Bounds on the spin states of a square-planar d⁴ complex

The cluster has seven orbitals and eight electrons, with model parameters in eV:
- ion A: orbitals xz, yz, xy, z² and x²−y² at ε = −3, with x²−y² raised by 1; U = 3, J = 0.5
- ligand L: orbitals z² and x²−y² at ε = 0; no interaction
Each atom has Σ εᵢnᵢ + U Σ nᵢ↑nᵢ↓, plus Kanamori's (U − 5J/2)nᵢnⱼ − 2J Sᵢ·Sⱼ + J(c†ᵢ↑c†ᵢ↓cⱼ↓cⱼ↑ + h.c.) for each pair of its orbitals. The hopping −t Σσ (c†ᵢσ cⱼσ + h.c.) has t = 0.6 for A(z²)–L(z²); t = 1.02 for A(x²−y²)–L(x²−y²). Ligand orbitals are named after the d orbitals whose symmetry they share.

E(S) is this finite model's lowest energy with total spin S, measured from −3 eV, the rounded minimum without hopping. Which spin is lowest, and how much of the Hilbert space does a proof need?

Bounds are rounded outwards (lower ones down, upper ones up, after a tiny safety margin that can shift even round values). Unless stated otherwise, differences and percentages come from the printed numbers, and those marked ≤ are rounded up.

Write n(s) for an atom with n electrons and spin s. The atomic multiplets used below are
- A: 4(2) at −3; 4(1) at −1 and −0.281; 4(0) at 0 and 0.719; 5(5/2) at 1; 5(3/2) at 2.882 and 3.5; 5(1/2) at 4.382, 5 and 6; 6(2) at 10; 6(1) at 12; 6(0) at 13
- L: 0 for any filling

Sort the states of spin S into classes by the multiplet on each atom. If a state's parts have lengths xₖ, then ⟨H⟩ ≥ Σ fₖxₖ² − 2Σ τₖₗxₖxₗ, where fₖ is class k's atomic energy and τₖₗ, for l < k, is the norm of the hopping between two classes. So this comparison matrix's lowest eigenvalue bounds E(S) from below. H also conserves the parity of the electron count in each of {A(z²), L(z²)}, {A(x²−y²), L(x²−y²)}, A(xz), A(yz) and A(xy), so each parity sector can have its own matrix, and E(S) is at least the least of their bounds. Numerically a lowest state lies in (even, even, even, even, even) for S = 0, (even, even, even, odd, odd) for S = 1 and (odd, even, odd, odd, odd) for S = 2. There the matrix has 28 classes for S = 0, 23 classes for S = 1 and 10 classes for S = 2, of which the table lists the main ones.

class | A L | f | τ to earlier rows, S = 0 | τ to earlier rows, S = 1 | τ to earlier rows, S = 2 | x² at the bound, S = 2 | true weight
1 | 4(2) 4(0) | 0 | no such state | no such state | – | 0.909 | 0.911
2 | 4(1) 4(0) | 2 | no such state | – | no such state | – | –
3 | 4(1) 4(0) | 2.719 | no such state | – | no such state | – | –
4 | 4(0) 4(0) | 3 | – | no such state | no such state | – | –
5 | 4(0) 4(0) | 3.719 | – | no such state | no such state | – | –
6 | 5(5/2) 3(1/2) | 4 | no such state | no such state | 1.12 to 1 | 0.062 | 0.062
7 | 5(3/2) 3(1/2) | 5.882 | no such state | 0.477 to 2, 0.502 to 3 | 0.584 to 1 | 0.009 | 0.008
8 | 5(3/2) 3(1/2) | 6.5 | no such state | 1.18 to 2 | 0.912 to 1 | 0.018 | 0.017
9 | 5(1/2) 3(1/2) | 7.382 | 0.584 to 4, 0.615 to 5 | 0.337 to 2, 0.355 to 3 | no such state | – | –
10 | 5(1/2) 3(1/2) | 8 | 1.44 to 4 | 0.833 to 2 | no such state | – | –
11 | 5(1/2) 3(1/2) | 9 | 1.34 to 5 | 0.774 to 3 | no such state | – | –
12 | 6(2) 2(0) | 13 | no such state | no such state | 1.12 to 6, 0.138 to 7, 0.912 to 8 | 0.001 | 0.0009
13 | 6(1) 2(0) | 15 | no such state | 0.113 to 7, 1.18 to 8, 0.0796 to 9, 0.833 to 10 | no such state | – | –
14 | 6(0) 2(0) | 16 | 0.138 to 9, 1.44 to 10 | no such state | no such state | – | –
the rest | … | … | … | … | … | 0.001 | 0.0008

With their entries unrounded, the whole matrices' lowest eigenvalues are at least 2.5114, 1.4997 and −0.4792. Next, keep all states below a cut in f. Alone they give an upper bound. Keeping their coupling to the rest, whose own block is replaced by floors from its comparison matrix, gives a lower bound. For S = 2 the cuts keep 1, 5, 15, 55 and 114 of 140 states. The last row is a verified diagonalization, and the others took 3.0 s in all.

method | E(0) | E(1) | E(2)
classes by charge alone | ≥ 2.392 | ≥ 1.328 | ≥ −0.566
classes by multiplet | ≥ 2.411 | ≥ 1.264 | ≥ −0.556
classes by multiplet and parity | ≥ 2.511 | ≥ 1.437 | ≥ −0.480
cut at 1 eV | ≥ 2.511 | ≥ 1.437 | [−0.480, 0.001]
cut at 3 eV | ≥ 2.511 | [1.437, 2.001] | [−0.480, 0.001]
cut at 6 eV | [2.511, 3.001] | [1.457, 1.915] | [−0.479, −0.342]
cut at 10 eV | [2.511, 2.540] | [1.501, 1.533] | [−0.476, −0.455]
cut at 16 eV | [2.516, 2.528] | [1.509, 1.510] | [−0.475, −0.473]
all states | [2.5170, 2.5171] | [1.5090, 1.5091] | [−0.4741, −0.4740]

For S = 2 the multiplet bound in the sector shown misses the last row's upper end by 0.0052 eV, or 1.1% of |E(2)|, which measures the gain from hopping. Making the true state's couplings between classes all negative accounts for 15% of the unrounded slack; that part is interference around loops of classes. Finer classes needn't help: for S = 1, splitting the charge classes by multiplet lowers the bound. The ground state is a quintet, as the same diagonalization puts the spins not shown at or above 3.88 eV, and the triplet is 1983.0 to 1983.2 meV higher. Given its upper bound, the rows down to classes by charge alone already exclude the other spins shown.

With every hopping scaled, the bound by multiplet and parity and a numerical eigenvector give these brackets.

factor | E(0) | E(1) | E(2) | width/|E(2)|
0.25 | [2.96899, 2.96901] | [1.9637, 1.9680] | [−0.03119, −0.03116] | ≤0.10%
0.5 | [2.87645, 2.87672] | [1.856, 1.874] | [−0.12366, −0.12329] | 0.30%
1.5 | [1.907, 1.947] | [0.776, 0.932] | [−1.031, −1.009] | 2.2%
2 | [1.054, 1.196] | [−0.086, 0.175] | [−1.742, −1.685] | 3.4%